16 bosons with Coulomb and linear forces in 2D

In the 2D continuum (ħ = 1), 16 bosons have H = Σ pᵢ²/2 + Σ (−1/rᵢⱼ + rᵢⱼ/10), with 120 pairs. Bound the lowest energy E at zero total momentum.

Final and intermediate bounds are rounded outwards (lower ones down, upper ones up), with their coefficients rounded in the safe direction. Gaps come from the printed numbers.

1. Hall and Post's identity. At zero total momentum Σ pᵢ² = Σ (pᵢ − pⱼ)²/16, so H is 1/8 of a sum over pairs of h = −∇² − 8/r + 0.8r.

2. A Coulomb envelope. Positive powers of r are convex in 1/r, so they lie above their tangents, and −∇² − g/r ≥ −g²/(2ℓ + 1)² at angular momentum ℓ.
Touching at r = 0.06, h ≥ −∇² + 0.096 − 8.00288/r ≥ 0.096 − 8.00288²/1 ≥ −63.96.
So E ≥ 15(−63.96) = −959.4.

3. Local energies. If φu > 0 and Q = r(h − ε)(φu)/φ ≥ 0, then h ≥ ε at that angular momentum, by Barta's inequality. The polynomial u is the series solution of Q = 0, cut off and rounded down.
ε = −64.02, φ = exp(−8.2r): Q = −ru″ − (1 − 16.4r)u′ + (0.2 − 3.22r + 0.8r²)u.
Then u = 1 + 0.2r gives Q ≥ 0.1r + 0.156r² + 0.16r³ ≥ 0.
Hence E ≥ 15(−64.02) = −960.3.

4. A trial state. With all 16 in exp(−r²/2), the relative motion has the oscillator energy 15, half of it kinetic, and Σ⟨1/rᵢⱼ⟩ = 120·√(π/2) ≥ 150.39 and Σ⟨rᵢⱼ⟩ = 120·√(π/2) ≤ 150.40.

5. The upper bound. Stretching that state by t gives ⟨H⟩ ≤ 15/(2t²) − 150.39/t + 15.04t. At t = 0.1, E ≤ −752.3.

Result: −959.4 ≤ E ≤ −752.3. Relative to the trial state's kinetic energy, (15/2)/0.1² = 750, the gaps are 27.6% (Coulomb envelope) and 27.7% (last polynomial). The pair's numerical solution, which guided each ε, would give −958.5 (uncertified).

Second case. 16 bosons have H = Σ pᵢ²/2 + Σ (−1/rᵢⱼ + rᵢⱼ/4), with 120 pairs.

1. Hall and Post's identity. At zero total momentum Σ pᵢ² = Σ (pᵢ − pⱼ)²/16, so H is 1/8 of a sum over pairs of h = −∇² − 8/r + 2r.

2. A Coulomb envelope.
Touching at r = 0.06, h ≥ −∇² + 0.24 − 8.0072/r ≥ 0.24 − 8.0072²/1 ≥ −63.88.
So E ≥ 15(−63.88) = −958.2.

3. Local energies.
ε = −63.87, φ = exp(−8.4r): Q = −ru″ − (1 − 16.8r)u′ + (0.4 − 6.69r + 2r²)u.
Then u = 1 + 0.4r gives Q ≥ 0.19r − 0.676r² + 0.8r³ ≥ 0, as 0.676² ≤ 4·0.19·0.8.
Hence E ≥ 15(−63.87) ≥ −958.1.

4. A trial state. As in the last case.

5. The upper bound. Stretching that state by t gives ⟨H⟩ ≤ 15/(2t²) − 150.39/t + 37.6t. At t = 0.1, E ≤ −750.1.

Result: −958.1 ≤ E ≤ −750.1. Relative to the trial state's kinetic energy, (15/2)/0.1² = 750, the gaps are 27.7% (Coulomb envelope) and 27.7% (last polynomial). The pair's numerical solution would give −956.3 (uncertified).

Third case. 16 bosons have H = Σ pᵢ²/2 + Σ (−1/rᵢⱼ + rᵢⱼ), with 120 pairs.

1. Hall and Post's identity. At zero total momentum Σ pᵢ² = Σ (pᵢ − pⱼ)²/16, so H is 1/8 of a sum over pairs of h = −∇² − 8/r + 8r.

2. A Coulomb envelope.
Touching at r = 0.06, h ≥ −∇² + 0.96 − 8.0288/r ≥ 0.96 − 8.0288²/1 ≥ −63.51.
So E ≥ 15(−63.51) ≥ −952.7.

3. Local energies.
ε = −63.13, φ = exp(−8.7r): Q = −ru″ − (1 − 17.4r)u′ + (0.7 − 12.56r + 8r²)u.
Then u = 1 + 0.7r gives Q ≥ 0.11r − 0.792r² + 5.6r³ ≥ 0, as 0.792² ≤ 4·0.11·5.6.
Hence E ≥ 15(−63.13) ≥ −947.0.

4. A trial state. As in the last case.

5. The upper bound. Stretching that state by t gives ⟨H⟩ ≤ 15/(2t²) − 150.39/t + 150.4t. At t = 0.099, E ≤ −738.9.

Result: −947.0 ≤ E ≤ −738.9. Relative to the trial state's kinetic energy, (15/2)/0.099² ≈ 765, the gaps are 27.9% (Coulomb envelope) and 27.2% (last polynomial). The pair's numerical solution would give −945.1 (uncertified).